Anticommutation bounds for the Γ model on an 11-site fragment of the honeycomb lattice

With Pauli matrices X, Y, Z on 11 sites, H is the sum of
−YᵢZⱼ − ZᵢYⱼ on i–j = 2–4, 6–7, 9–10
−XᵢZⱼ − ZᵢXⱼ on i–j = 1–2, 3–5, 4–6, 7–9
−XᵢYⱼ − YᵢXⱼ on i–j = 2–3, 5–7, 8–10, 9–11
Bound its lowest eigenvalue E₀.

Bounds, including those on the stars' eigenvalues, are rounded outwards (lower ones down, upper ones up). Percentages come from the printed bounds.

The 22 terms alone give E₀ ≥ −22×1 = −22. If strings P anticommute in pairs, (Σ cP)² = Σ c². Split H into such groups, and add up their minima:
  −Y₂Z₄ − X₁Z₂ − X₂Y₃ ≥ −√3
  −Z₂Y₄ − Z₁X₂ − Y₂X₃ ≥ −√3
  −Y₆Z₇ − X₄Z₆ ≥ −√2
  −Z₆Y₇ − Z₄X₆ ≥ −√2
  −Y₉Z₁₀ − X₇Z₉ − X₉Y₁₁ ≥ −√3
  −Z₉Y₁₀ − Z₇X₉ − Y₉X₁₁ ≥ −√3
  −X₃Z₅ − X₅Y₇ ≥ −√2
  −Z₃X₅ − Y₅X₇ ≥ −√2
  −X₈Y₁₀ ≥ −1
  −Y₈X₁₀ ≥ −1
So E₀ ≥ −4×√3 − 4×√2 − 2×1 ≥ −14.586.

Halving some terms between two groups does better:
  −Y₂Z₄ − X₁Z₂ − X₂Y₃ ≥ −√3
  −Z₂Y₄ − Z₁X₂ − Y₂X₃ ≥ −√3
  −Y₆Z₇ − X₄Z₆ ≥ −√2
  −Z₆Y₇ − Z₄X₆ ≥ −√2
  −0.5Y₉Z₁₀ − X₇Z₉ − X₉Y₁₁ ≥ −1.5
  −0.5Y₉Z₁₀ − X₈Y₁₀ ≥ −√1.25
  −0.5Z₉Y₁₀ − Z₇X₉ − Y₉X₁₁ ≥ −1.5
  −0.5Z₉Y₁₀ − Y₈X₁₀ ≥ −√1.25
  −X₃Z₅ − X₅Y₇ ≥ −√2
  −Z₃X₅ − Y₅X₇ ≥ −√2
So E₀ ≥ −2×√3 − 4×√2 − 2×1.5 − 2×√1.25 ≥ −14.358.

Or split H into stars, each with half of each of one site's bonds. Their lowest eigenvalues are at least −1 for {1,8,11}, −1.708 for {2,7,9} and −1.367 for {3,4,5,6,10}, so E₀ ≥ −14.959.

From above, take a stabilizer state with Y₆Z₇ = Z₆Y₇ = X₁Z₂ = Z₁X₂ = X₃Z₅ = Z₃X₅ = X₈Y₁₀ = Y₈X₁₀ = X₉Y₁₁ = Y₉X₁₁ = +1. The other 12 terms average 0, as each anticommutes with one of these (Y₂Z₄ with X₁Z₂, Z₂Y₄ with Z₁X₂, Y₉Z₁₀ with X₈Y₁₀, Z₉Y₁₀ with Y₈X₁₀, X₄Z₆ with Y₆Z₇, Z₄X₆ with Y₆Z₇, X₇Z₉ with Y₆Z₇, Z₇X₉ with Z₆Y₇, …). So E₀ ≤ −10×1 = −10.

A Lanczos vector on 2048 states certifies E₀ ≤ −12.83979. Relative to that upper bound, the groups are 12% off, the stars 17% and the stabilizer state 22%. A moment bound minimizes ⟨H⟩ requiring only ⟨O†O⟩ ≥ 0, for O in the span of 1 and:
  the 33 single Paulis (495 moments after symmetry): no gain over −22
  the 22 terms, knowing only which anticommute (Lovász): E₀ ≥ −14.254, 11% off
  the terms, with their true products (211 moments): E₀ ≥ −14.254, 11% off
  + all strings on a site or bond (3816 moments, 15 s): E₀ ≥ −13.328, 3.8% off

Uncertified means of each type of term:
term | Lovász | last relaxation | a ground state
YZ | 0.525 | 0.423 | 0.388
ZY | 0.525 | 0.489 | 0.446
XZ | 0.685 | 0.642 | 0.624
ZX | 0.685 | 0.656 | 0.639
XY | 0.703 | 0.708 | 0.690
YX | 0.703 | 0.643 | 0.630